Three-photon Rabi model with a Kerr term: seventh level of a sector

A doublet (σz = ±1, σ₊ = σ₋† = |↑⟩⟨↓|) couples to an untruncated oscillator a. In units of a's quantum,
H = a†a + 0.1σz + 0.2a†²a² + 0.05(a³ + a†³)(σ₊ + σ₋).
Enclose the seventh-lowest eigenvalue E among the states that H connects to |1,↓⟩ (one quantum).

Bounds are rounded outwards (lower ones down, upper ones up). Gaps and percentage errors come from the printed numbers.

a³σ₊ annihilates |1,↓⟩, and a†³σ₊ and a†³σ₋ alternately generate |1,↓⟩, |4,↑⟩, |7,↓⟩, |10,↑⟩, |13,↓⟩, …. In this chain d(n) = ⟨n|H|n⟩ and β(n) = ⟨n−1|H|n⟩², counting sites from 0.
|6j+1,↓⟩: d(2j) = (6j+1) − 0.1 + 0.2(6j+1)(6j) = 7.2j² + 7.2j + 0.9, β(2j) = 0.0025(6j+1)(6j)(6j−1).
|6j+4,↑⟩: d(2j+1) = (6j+4) + 0.1 + 0.2(6j+4)(6j+3) = 7.2j² + 14.4j + 6.5, β(2j+1) = 0.0025(6j+4)(6j+3)(6j+2).
Thus d = 0.9, 6.5, 15.3, 28.1, 44.1, 64.1, 87.3, 114.5, … and β = 0, 0.06, 0.525, 1.8, 4.29, 8.4, 14.535, 23.1, ….

For any weight q > 0, a link can lower the energy by at most qψ(n)² + (β/q)ψ(n−1)², by a completed square. So H ≥ diag R, with R(n) = d(n) − q(n) − β(n+1)/q(n+1) and q(0) = 0. For the tail, q(2j) = 0.05(6j+1)(6j) and q(2j+1) = 0.05(6j+4)(6j+3) give
R(2j) = 7.2j² + 7.2j + 0.9 − 0.05(6j+1)(6j) − 0.05(6j+2) = 5.4j² + 6.6j + 0.8,
R(2j+1) = 7.2j² + 14.4j + 6.5 − 0.05(6j+4)(6j+3) − 0.05(6j+5) = 5.4j² + 12j + 5.65.
Beyond site 9, R(n) ≥ R(10) = 168.8 ≥ x = 87.076, so there the pivots of H − x, eliminated inwards by p(n) = d(n) − x − β(n+1)/p(n+1), are at least q(n). From q(10) = 46.5, rounding down:
p(9): 92.224 − 67.425/46.5 → 90.774
p(8): 57.824 − 49.14/90.774 → 57.282
p(7): 27.424 − 34.5/57.282 → 26.821
p(6): 0.224 − 23.1/26.821 → −0.638
p(5): −22.976 + 14.535/0.638 → −0.194
p(4): −42.976 + 8.4/0.194 → 0.322
p(3): −58.976 − 4.29/0.322 → −72.299
p(2): −71.776 + 1.8/72.299 → −71.752
p(1): −80.576 + 0.525/71.752 → −80.569
p(0): −86.176 + 0.06/80.569 → −86.176
With six negative pivots, Sylvester's law of inertia allows at most six levels below x, so E ≥ 87.076.

Cutting the chain after site 9 can only raise each level (Ritz). At x = 87.078, rounding up:
p(9): 92.222 → 92.222
p(8): 57.822 − 49.14/92.222 → 57.29
p(7): 27.422 − 34.5/57.29 → 26.82
p(6): 0.222 − 23.1/26.82 → −0.639
p(5): −22.978 + 14.535/0.639 → −0.231
p(4): −42.978 + 8.4/0.231 → −6.614
p(3): −58.978 + 4.29/6.614 → −58.329
p(2): −71.778 + 1.8/58.329 → −71.747
p(1): −80.578 + 0.525/71.747 → −80.57
p(0): −86.178 + 0.06/80.57 → −86.177
Seven are negative, so E < 87.078.

Likewise, with more digits and enough sites to converge, for levels 1 to 8:
level | uncoupled | lower | upper
1 | 0.9 | 0.8892 | 0.8893
2 | 6.5 | 6.4509 | 6.4510
3 | 15.3 | 15.2188 | 15.2189
4 | 28.1 | 27.9723 | 27.9724
5 | 44.1 | 43.9478 | 43.9479
6 | 64.1 | 63.8935 | 63.8936
7 | 87.3 | 87.0767 | 87.0768
8 | 114.5 | 114.2146 | 114.2147
Levels 1 and 2 stay at least 5.56 apart.

Levels 6 to 8 have the mean spacing D ≈ 25.2. Each row is a separate certificate, whose pivots keep more digits than the worked ones.
last site kept | lower (pivots) | upper (chain cut there) | gap/D | time
6 | 86.94 | 87.92 | 0.039 | 7 ms
7 | 87.059 | 87.095 | 0.0014 | 5 ms
8 | 87.07652 | 87.07694 | 1.7e-5 | 5 ms
9 | 87.0767652 | 87.0767680 | 1.1e-7 | 5 ms
10 | 87.076766981 | 87.076766994 | 5.2e-10 | 4 ms

The uncertified eigenvector's largest weights are 94.3% on |19,↓⟩, 3.0% on |22,↑⟩ and 2.6% on |16,↑⟩, with ⟨a†a⟩ ≈ 19.0 and ⟨σz⟩ ≈ −0.887. Second-order perturbation theory about site 6 gives 87.3 + 14.535/23.2 − 23.1/27.2 ≈ 87.07724, which is too high by 0.0019% of D.